O(4) quantum rotors on the honeycomb bilayer

Each site of the infinite honeycomb bilayer (one layer directly above the other) has a unit vector n with 4 components, whose squared angular momentum L² has levels l(l + 2). A site has 3 in-plane bonds and 1 interlayer bond.
H = ½ Σ L_i² − Σ_in-plane n_i·n_j − ¼ Σ_interlayer n_i·n_j.
Bound the ground-state energy per site, e.

Bounds are rounded outwards (lower ones down, upper ones up). Gaps come from the printed bounds.

Write the coupling as −(13/8)n·γn, where the matrix γ has 4/13 on in-plane bonds and 1/13 on interlayer bonds. Then −1 ≤ γ ≤ 1, and dropping L² gives e ≥ −13/8. Next give each bond the share |γ_ij| of its ends' kinetic energy. Its ground state is rotation invariant, and there it is |γ_ij| times the pendulum L² − (13/4) cos θ, with cos θ = n_i·n_j, which is tridiagonal on the zonal harmonics C_l, since cos θ C_l = ((l + 2)C_(l+1) + l C_(l−1))/(2l + 2). Its off-diagonal entries are negative, so putting any positive numbers in place of the C_l bounds it by the least ratio of a row's value to its C_l. Successive ratios C_l/C_(l−1) = 0.235, 0.126, 0.0779, 0.057, 1, 1, … give at least −0.7667. The shares add up to ½ per site, so e ≥ −0.384.

Completing a square gives L_i² ≥ div F_i − F_i² for any tangent field F_i. For a matrix B = b(γ), let F_i be the part of (Bn)_i tangent to the sphere, and s = n_i·(Bn)_i. Then L_i² ≥ 3(B_ii − s) + s² − (Bn)_i², and s² − 3s ≥ −9/4. What is left of H is a quadratic form in unit vectors, which its extreme eigenvalue bounds, so
e ≥ (3/2) tr b − 9/8 − ½ max(b² + (13/4)γ),
with the trace taken per site and the maximum over −1 ≤ γ ≤ 1. Closed walks, with steps u = 4/13 and v = 1/13, give tr γ² = 3u² + v² = 49/169, tr γ⁴ = 15u⁴ + 18u²v² + v⁴ ≈ 0.145 and tr γ⁶ = 93u⁶ + 225u⁴v² + 45u²v⁴ + v⁶ ≈ 0.0910, while tr γ = tr γ³ = tr γ⁵ = 0.
b = 1.892 − 0.859γ has tr b = 1.892 and b² + (13/4)γ = 3.579664 − 0.000456γ + 0.737881γ² ≤ 4.3181, so e ≥ −0.447.
b = 1.93 − 0.917γ − 0.29γ² has tr b ≈ 1.84592 and b² + (13/4)γ = 3.7249 − 0.28962γ − 0.278511γ² + 0.53186γ³ + 0.0841γ⁴ ≤ 3.7731, so e ≥ −0.243.
b = 1.904 − 0.853γ − 0.287γ² − 0.152γ³ has tr b ≈ 1.82079 and b² + (13/4)γ = 3.625216 + 0.001776γ − 0.365287γ² − 0.089194γ³ + 0.341681γ⁴ + 0.087248γ⁵ + 0.023104γ⁶ ≤ 3.6253, so e ≥ −0.207.
The spherical model's b = √(3.3042 − (13/4)γ) has tr b ≥ 1.7377 by Gauss quadrature, so e ≥ −0.171.

From above, independent rotors with |ψ|² = exp(κ cos θ) have ⟨cos θ⟩ = m(κ) = I₂(κ)/I₁(κ) and energy (3/8)κm − (13/8)m². At κ = 1, m = 0.2402 and e ≤ −0.003. Let h = (13/4)γn. The Jastrow state |ψ|² = exp(½β Σ n·h) has, by parts, the energy ((3/8)β − ½)⟨n·h⟩. Take β = 0.59. Given the neighbours, n·h has the mean |h|m(β|h|). As m(x)/x falls, |h| ≤ 13/4, and ⟨h²⟩ ≥ 49/16 by Griffiths' inequality, ⟨n·h⟩ ≥ (49/52)m(1.9175) ≥ 0.3952, and e ≤ −0.110. Let |ψ|² be the distribution of the directions of Gaussian vectors, each component with covariance R = (13/4 + 0.8 − (13/4)γ)^(−1/2). Their correlation ρ ≥ 0.1469 and 0.04557 across bonds gives ⟨n_i·n_j⟩ = (9π/32)ρ ₂F₁(½, ½; 3; ρ²) ≥ 0.1300 and 0.04027. The kinetic energy is ⅛ of the Fisher information under rotations, which forgetting the lengths can't raise. So it is at most (3/2)(R_ii (R⁻¹)_ii − 1) ≤ 0.1006, and e ≤ 0.1006 − 3/2 × 0.1300 − 1/8 × 0.04027 ≤ −0.099.

The table collects the lower bounds, by the degree of b. Gaps to −0.110 are relative to the best trial state's |e|, 0.110.
method | e ≥ | gap | seconds
single bonds | −0.384 | 249% | –
degree 1 | −0.447 | 306% | 0.005
degree 2 | −0.243 | 121% | 0.007
degree 3 | −0.207 | 88% | 0.008
degree 5 | −0.179 | 63% | 0.02
degree 8 | −0.173 | 57% | 0.05
square root | −0.171 | 55% | 0.2
So −0.171 ≤ e ≤ −0.110. Second-order perturbation theory gives −(3/2 × 1 + 1/2 × 1/16)/12 ≈ −0.128, which isn't excluded. Spin waves give −13/8 + 3/2 × 1.719 ≈ 0.95, above a trial state.

With N components, the coupling scaled as N(N − 1), and the better lower bound's gap relative to the size of the upper bound:
N | factor | e ≥ (bonds) | e ≥ (square root) | e ≤ | state | gap
2 | 1/6 | −0.0662 | −0.0449 | −0.0188 | Jastrow | 139%
3 | 1/2 | −0.194 | −0.097 | −0.055 | Jastrow | 76%
5 | 5/3 | −0.634 | −0.266 | −0.182 | Jastrow | 46%
9 | 6 | −2.243 | −0.860 | −0.684 | Gaussian | 26%
16 | 20 | −7.42 | −2.72 | −2.39 | Gaussian | 14%
32 | 248/3 | −30.41 | −10.86 | −10.19 | Gaussian | 6.6%